Cutting a 12-site piece of the triangular lattice into fragments: lower bounds in the extended Hubbard model

The sites, with one orbital each, lie on a triangular grid:

       1   2
     3   4       5
   6   7   8   9  10
11          12

The 18 nearest-neighbour bonds are 1–2, 3–4, 6–7–8–9–10, 1–3, 1–4, 2–4, 3–6, 3–7, 4–7, 4–8, 5–9, 5–10, 6–11, 8–12 and 9–12. The Hamiltonian is H = −t Σ hᵢⱼ + U Σ nᵢ↑nᵢ↓ + V Σ (nᵢ − 1)(nⱼ − 1), where hᵢⱼ = Σσ (c†ᵢσ cⱼσ + h.c.) hops along a bond. Here t = 1, U = 2 and V = 0.5 on the bonds, so energies are in units of t.

We bound E₀, the lowest energy of this finite lattice model with six electrons, using interacting pieces of at most six sites.

Bounds are rounded outwards (lower ones down, upper ones up, after a tiny safety margin that can shift even round values). Gaps and percentages come from the printed numbers.

From above, the best determinant found gives −12.416 and a Lanczos vector of spin 0 over 48,400 determinants gives E₀ ≤ −12.630, with a hopping energy of −14.8. For a lower bound, put xᵢ = nᵢ − 1 and qᵢ = xᵢ²/2. Since Σxᵢ = −6, the on-site terms equal 2Σqᵢ − 6, and any multiple μ(Σxᵢ + 6) can be subtracted. If H is cut into pieces, E₀ is at least the sum of their lowest eigenvalues, each taken over all electron numbers N and spins S (Anderson's bound).

Start with the bonds. Each term is shared equally among those of the 18 pieces that contain it. Here μ = −4.8, which leaves a constant of 22.8. Like pieces share a row.

piece | how many | N, S | energy ≥
−h₁₂ + (2/3)q₁ + q₂ + 1.6x₁ + 2.4x₂ + 0.5x₁x₂ | 1 | 0, 0 | −2.667
−h₁₃ + (2/3)q₁ + 0.5q₃ + 1.6x₁ + 1.2x₃ + 0.5x₁x₃ | 3 | 1, 1/2 | −2.121
−h₁₄ + (2/3)q₁ + 0.4q₄ + 1.6x₁ + 0.96x₄ + 0.5x₁x₄ | 1 | 2, 0 | −2.082
−h₂₄ + q₂ + 0.4q₄ + 2.4x₂ + 0.96x₄ + 0.5x₂x₄ | 1 | 1, 1/2 | −2.482
−h₃₄ + 0.5q₃ + 0.4q₄ + 1.2x₃ + 0.96x₄ + 0.5x₃x₄ | 3 | 2, 0 | −2.040
−h₃₇ + 0.5(q₃ + q₇) + 1.2(x₃ + x₇) + 0.5x₃x₇ | 3 | 2, 0 | −2.001
−h₅₉ + q₅ + 0.5q₉ + 2.4x₅ + 1.2x₉ + 0.5x₅x₉ | 4 | 1, 1/2 | −2.533
−h₅,₁₀ + q₅ + q₁₀ + 2.4(x₅ + x₁₀) + 0.5x₅x₁₀ | 1 | 0, 0 | −3.301
−h₆,₁₁ + (2/3)q₆ + 2q₁₁ + 1.6x₆ + 4.8x₁₁ + 0.5x₆x₁₁ | 1 | 0, 0 | −4.567

So E₀ ≥ 22.8 − 2.667 − 3×2.121 − 2.082 − 2.482 − 3×2.040 − 3×2.001 − 4×2.533 − 3.301 − 4.567 = −20.917. The pieces' ground states disagree: ⟨q₁⟩ is 0.271 in {1, 4} but 0.500 in {1, 2} (the symmetry-averaged trial state has 0.267). Moving a little of a term to the piece where it contributes the higher energy raises the sum.

The next table tunes the shares, then adds a free-electron piece that spans the whole graph (its minimum is −Σ|one-electron levels|), and then lets overlapping pieces trade terms Sᵢ·Sⱼ, xᵢxⱼ and longer hops that cancel in the sum. Each entry has its own tuned μ. A piece that lies inside a larger one is dropped. A linking piece is a bond that those rings miss, with its neighbours if that makes at most six.

pieces | how many | sites in each | equal | tuned | free piece | trades | gap/hopping energy | seconds
bonds | 18 | 2 | −20.885 | −19.687 | −14.789 | −14.789 | 15% | 1.4
stars (a site and its neighbours) | 6 | 4–6 | −15.548 | −13.461 | −13.106 | −12.924 | 2.0% | 7.1
connected triples | 30 | 3 | −21.560 | −18.193 | −13.657 | −13.529 | 6.1% | 13
connected sets of four | 49 | 4 | −19.129 | −15.901 | −13.485 | −13.140 | 3.4% | 96
fused triangles (joined in pairs where they share a bond) with linking pieces | 7 | 3–4 | −18.185 | −16.857 | −13.518 | −13.319 | 4.7% | 1.6

For the stars, the three steps remove 72%, 12% and 6% of the equal shares' gap.

Here is a whole certificate on the stars, with the shares from the column “free piece” rounded. Here μ = −2.58, which leaves a constant of 9.48. One piece is left with no terms. A piece's slack is its mean in the trial state less its bound.

piece | copies | N, S | energy ≥ | slack
−0.57h₁₂ − 0.32(h₁₃ + h₃₇) − 0.66h₁₄ − 0.55h₂₄ − 0.26h₃₄ − 0.36h₄₇ − 0.38h₄₈ − 0.08h₇₈ + 2(q₁ + q₂) + 1.14q₃ + 1.96q₄ + 0.28q₇ + 0.42q₈ + 1.99x₁ + 1.84x₂ + 0.85x₃ + 2.03x₄ + 0.41x₇ + 0.44x₈ + 0.5(x₁x₂ + x₁x₃ + x₁x₄ + x₂x₄) + 0.46x₃x₄ − 0.02x₃x₇ + 0.32x₄x₇ + 0.48x₄x₈ + 0.18x₇x₈ | 1 | 4, 1 | −3.851 | 0.108
−0.12h₃₄ − 0.1(h₃₆ + h₄₇) − 0.11h₃₇ − 0.04h₄₈ − 0.31h₆₇ − 0.16h₇₈ + 0.71q₃ + 0.04q₄ + 0.6q₆ + 1.55q₇ + 0.19q₈ + 0.62x₃ + 0.12x₄ + 0.37x₆ + 1.33x₇ + 0.24x₈ + 0.04x₃x₄ + 0.14(x₃x₆ + x₆x₇) + 0.55x₃x₇ + 0.18x₄x₇ + 0.02x₄x₈ + 0.32x₇x₈ | 1 | 4, 0 | −1.055 | 0.104
−0.05h₃₆ − 0.01h₃₇ − 0.11h₆₇ − 0.26h₆,₁₁ + 0.15q₃ + 1.4q₆ + 0.17q₇ + 2q₁₁ + 0.17x₃ + 1.26x₆ + 0.22x₇ + 1.48x₁₁ + 0.36(x₃x₆ + x₆x₇) − 0.03x₃x₇ + 0.5x₆x₁₁ | 1 | 2, 0 | −0.868 | 0.084
0.01q₈ + 0.02q₁₂ + 0.02x₁₂ | 1 | 1, 1/2 | −0.011 | 0.007
−0.54(h₅₉ + h₉,₁₀ + h₉,₁₂) − 1.04h₅,₁₀ − 0.39h₈₉ − 0.2h₈,₁₂ + 2(q₅ + q₉ + q₁₀) + 1.38q₈ + 1.98q₁₂ + 2.54(x₅ + x₁₀) + 0.96x₈ + 2.12x₉ + 1.64x₁₂ + 0.5(x₅x₉ + x₅x₁₀ + x₈x₉ + x₈x₁₂ + x₉x₁₀ + x₉x₁₂) | 1 | 2, 0 | −4.874 | 0.066
−0.43h₁₂ − 0.68h₁₃ − 0.34h₁₄ − 0.45h₂₄ − 0.62h₃₄ − 0.85h₃₆ − 0.56h₃₇ − 0.54h₄₇ − 0.58(h₄₈ + h₆₇) − 0.46(h₅₉ + h₉,₁₀ + h₉,₁₂) + 0.04h₅,₁₀ − 0.74h₆,₁₁ − 0.76h₇₈ − 0.61h₈₉ − 0.8h₈,₁₂ + 0.59x₁ + 0.74x₂ + 0.94(x₃ + x₈) + 0.43x₄ + 0.04(x₅ + x₁₀) + 0.95x₆ + 0.62x₇ + 0.46x₉ + 1.1x₁₁ + 0.92x₁₂ | 1 | free | −11.951 | 0.130

So E₀ ≥ 9.48 − 3.851 − 1.055 − 0.868 − 0.011 − 4.874 − 11.951 = −13.130. The slacks add up to 0.499, which is this certificate's gap up to rounding, and 26% of that lies in the free piece. The best entry in the table of all the cuts gives −12.924 ≤ E₀ ≤ −12.630.